The saturation field of the Hubbard model on a chain with four-rings, hexagons and five sites per cell

Spin-½ electrons move on an infinite one-dimensional lattice with sites A, B, C, D and E in each cell. Each cell's bonds, with the far end's cell offset in brackets, are of four types:
  α: A–D, A–E
  β: B–D, B–E, C–D, C–E
  γ: A–A(1)
  δ: C–B(1)
Coordination numbers are 4 for A, and 3 for B, C, D and E.

  H = −Σ_bonds t T_ij + Σ_sites (U/2) q_i²,

with T_ij = Σ_σ (c†_iσ c_jσ + h.c.) and q_i = n_i − 1. Here t = 1 and U = 6. There is n = 1 electron per site. A field adds −ω times the total Sᶻ. What is the least ω = ω_c at which the state with all spins up is a ground state?

Bounds are rounded outwards (lower ones down, upper ones up), and Lanczos's values of Δ up; a tiny safety margin can shift even round values. Percentages come from the printed bounds.

A lower bound on ω_c. The polarized state cannot hop, and is an eigenstate of H with energy 0 per site. If one flipped spin changes H by Δ, a dilute gas of them wins for ω < −Δ. Apply 2 S⁻_A + S⁻_B + S⁻_C − S⁻_D − S⁻_E, summed over the cells R with phase exp(ikR) at k = π. Lanczos's recursion from this state has the diagonal elements 0, 6, 4704/787, ≈5.9501, ≈5.8356 and squared couplings 13.5, 787/54, ≈11.445, ≈11.046. Numbers marked ≈ are rounded from exact fractions, which the later steps use. Two vectors give Δ = 3 − √(9 + 13.5) ≤ −1.7434, and further ones −2.1313, −2.2213 and −2.2437.
A larger basis has every configuration, up to translation, that H reaches in a few steps from a flip within one site. With 157 of them, the lowest Δ is about −1.752 at k = 0, −1.786 at π/6, −1.870 at π/3, −1.981 at π/2, −2.104 at 2π/3, −2.210 at 5π/6 and −2.252 at π. At k = π the proved bounds are:
steps | configurations | ω_c is at least
1 | 21 | 1.7599
2 | 47 | 2.1444
3 | 77 | 2.2326
4 | 113 | 2.2483
6 | 205 | 2.2527
9 | 355 | 2.2528
Going on to 505 configurations adds nothing at this precision.
The flip can also fall apart. A hole at k = π changes H by at most −0.2924, and a distant down electron at k = 0 by at most −0.2924, so ω_c ≥ 0.5848, which is no better.

An upper bound. Spread the terms of one cell of H − ωSᶻ over equivalent places in a cluster operator h, or in several (I, II, …). The whole is then a positive sum of symmetric copies of these, so if all spins up is lowest in each, it is an exact ground state. The table has the least ω for which this was proved, with each type of term's total shared equally and with the shares optimized. In equal sharing, each of several clusters counts once for every symmetric copy that it has per cell. The equivalent sites are B ~ C and D ~ E. Sites are named by position, so B1 is site B of cell 1.
row | sites | bonds | equal weights | optimized | excess over 2.2528 | seconds
(a) | A0 D0; B0 D0; C0 B1; A0 A1 | 1α; 1β; 1δ; 1γ | 5.545 | 4.114 | 83% | 0.1
(b) | A0 B0 D0; C0 D0 B1; A0 D0 A1 | 1α 1β; 1β 1δ; 1α 1γ | 4.580 | 3.412 | 51% | 0.3
(c) | C0 D0 B1; A0 D0 A1 | 1β 1δ; 1α 1γ | 5.678 | 3.530 | 57% | <0.1
(d) | A0 C0 D0 B1; A0 C0 D0 A1 | 1α 1β 1δ; 1α 1β 1γ | 4.457 | 3.200 | 42% | 0.2
(e) | A0 C0 D0 B1; A0 D0 E0 A1 | 1α 1β 1δ; 2α 1γ | 6.162 | 3.188 | 42% | 0.1
(f) | A0 C0 D0 A1 B1 | 1α 1β 1γ 1δ | 4.158 | 3.126 | 39% | 0.1
(g) | A0 C0 D0 E0 A1 B1 | 2α 2β 1γ 1δ | 3.855 | 2.965 | 32% | 0.4
(h) | A0 B0 C0 D0 E0 A1 B1 | 2α 4β 1γ 1δ | 3.380 | 2.930 | 30% | 2

Row (a), with sites numbered from 1 as listed, has bonds α 12 in I, β 12 in II, δ 12 in III and γ 12 in IV. At ω = 4.12, take
  h on I = −2 T_12 + 0.139 q_1² + 4.269 q_2² − 2.06 Sᶻ_1 − 2.747 Sᶻ_2.
  h on II = −4 T_12 + 4.454 q_1² + 1.731 q_2² − 5.493 Sᶻ_1 − 5.493 Sᶻ_2.
  h on III = −T_12 + 1.546(q_1² + q_2²)/2 − 2.747(Sᶻ_1 + Sᶻ_2)/2.
  h on IV = −T_12 + 2.861(q_1² + q_2²)/2 − 2.06(Sᶻ_1 + Sᶻ_2)/2.
All spins up has −2.4035, −5.493, −1.3735 and −1.03. With Sᶻ lower by ½, 1, 3/2, … the lowest levels exceed that by about 0.41, 0.004, 3.06, 4.81 on I; 1.61, 0.009, 7.11, 10.99 on II; 0.46, 0.002, 1.83, 2.75 on III; 0.95, 0.002, 1.98, 2.06 on IV. So ω_c ≤ 4.12. The table's 4.114 has a separate certificate, not shown, with less rounded coefficients.

Row (b) has bonds α 13, β 23 in I, β 12, δ 13 in II and α 12, γ 13 in III. At ω = 3.42, take
  h on I = −1.529 T_13 − 3.447 T_23 − 0.212 q_1² + 3.318 q_2² + 6.181 q_3² − 1.12 Sᶻ_1 − 3.913 Sᶻ_2 − 5.646 Sᶻ_3.
  h on II = −0.553 T_12 − T_13 + 1.885 q_1² + 0.797 q_3² − 0.156 q_2² − 1.794 Sᶻ_1 − 1.133 Sᶻ_3 − 0.617 Sᶻ_2.
  h on III = −0.471 T_12 − T_13 + 2.271 q_1² + 0.941 q_3² − 0.025 q_2² − 1.307 Sᶻ_1 − 0.993 Sᶻ_3 − 0.577 Sᶻ_2.
All spins up has −5.3395, −1.772 and −1.4385. The levels exceed that by about 0.002, 0.005, 0.94, 1.70, 8.66, 10.68 on I; 0.003, 0.005, 0.31, 0.72, 2.72, 3.54 on II; 0.15, 0.003, 0.31, 0.61, 2.36, 2.88 on III. So ω_c ≤ 3.42. The table's 3.412 has a separate certificate.

Row (f) has bonds α 13, β 23, γ 14, δ 25. At ω = 3.13, take
  h = −2 T_13 − 4 T_23 − T_14 − T_25 + 3.119 q_1² − 0.119 q_4² + 5.67 q_2² + 0.33 q_5² + 6 q_3² − 2.086 Sᶻ_1 − 1.044 Sᶻ_4 − 5.575 Sᶻ_2 − 0.685 Sᶻ_5 − 6.26 Sᶻ_3.
All spins up has −7.825. The levels exceed that by about 0.11, 0.003, 0.35, 0.36, 1.31, 1.95, 4.12, 5.13, 13.66, 15.65. So ω_c ≤ 3.13. The table's 3.126 has a separate certificate.

Row (g) has bonds α 13 14, β 23 24, γ 15, δ 26. At ω = 2.97, take
  h = −2(T_13 + T_14)/2 − 4(T_23 + T_24)/2 − T_15 − T_26 + 2.853 q_1² + 0.147 q_5² + 5.809 q_2² + 0.191 q_6² + 6(q_3² + q_4²)/2 − 1.908 Sᶻ_1 − 1.062 Sᶻ_5 − 5.167 Sᶻ_2 − 0.773 Sᶻ_6 − 5.94(Sᶻ_3 + Sᶻ_4)/2.
All spins up has −7.425. The levels exceed that by about 0.30, 0.003, 0.39, 0.43, 1.48, 1.91, 3.94, 4.42, 6.73, 7.58, 13.43, 14.85. So ω_c ≤ 2.97. The table's 2.965 has a separate certificate.

Row (h) is best, and equal weights reach only 3.38. Result: 2.2528 ≤ ω_c ≤ 2.93. So no larger complex can lie more than 0.6772 per flip below the best of the trial states. The upper bound comes from row (h), by a separate certificate that is not shown.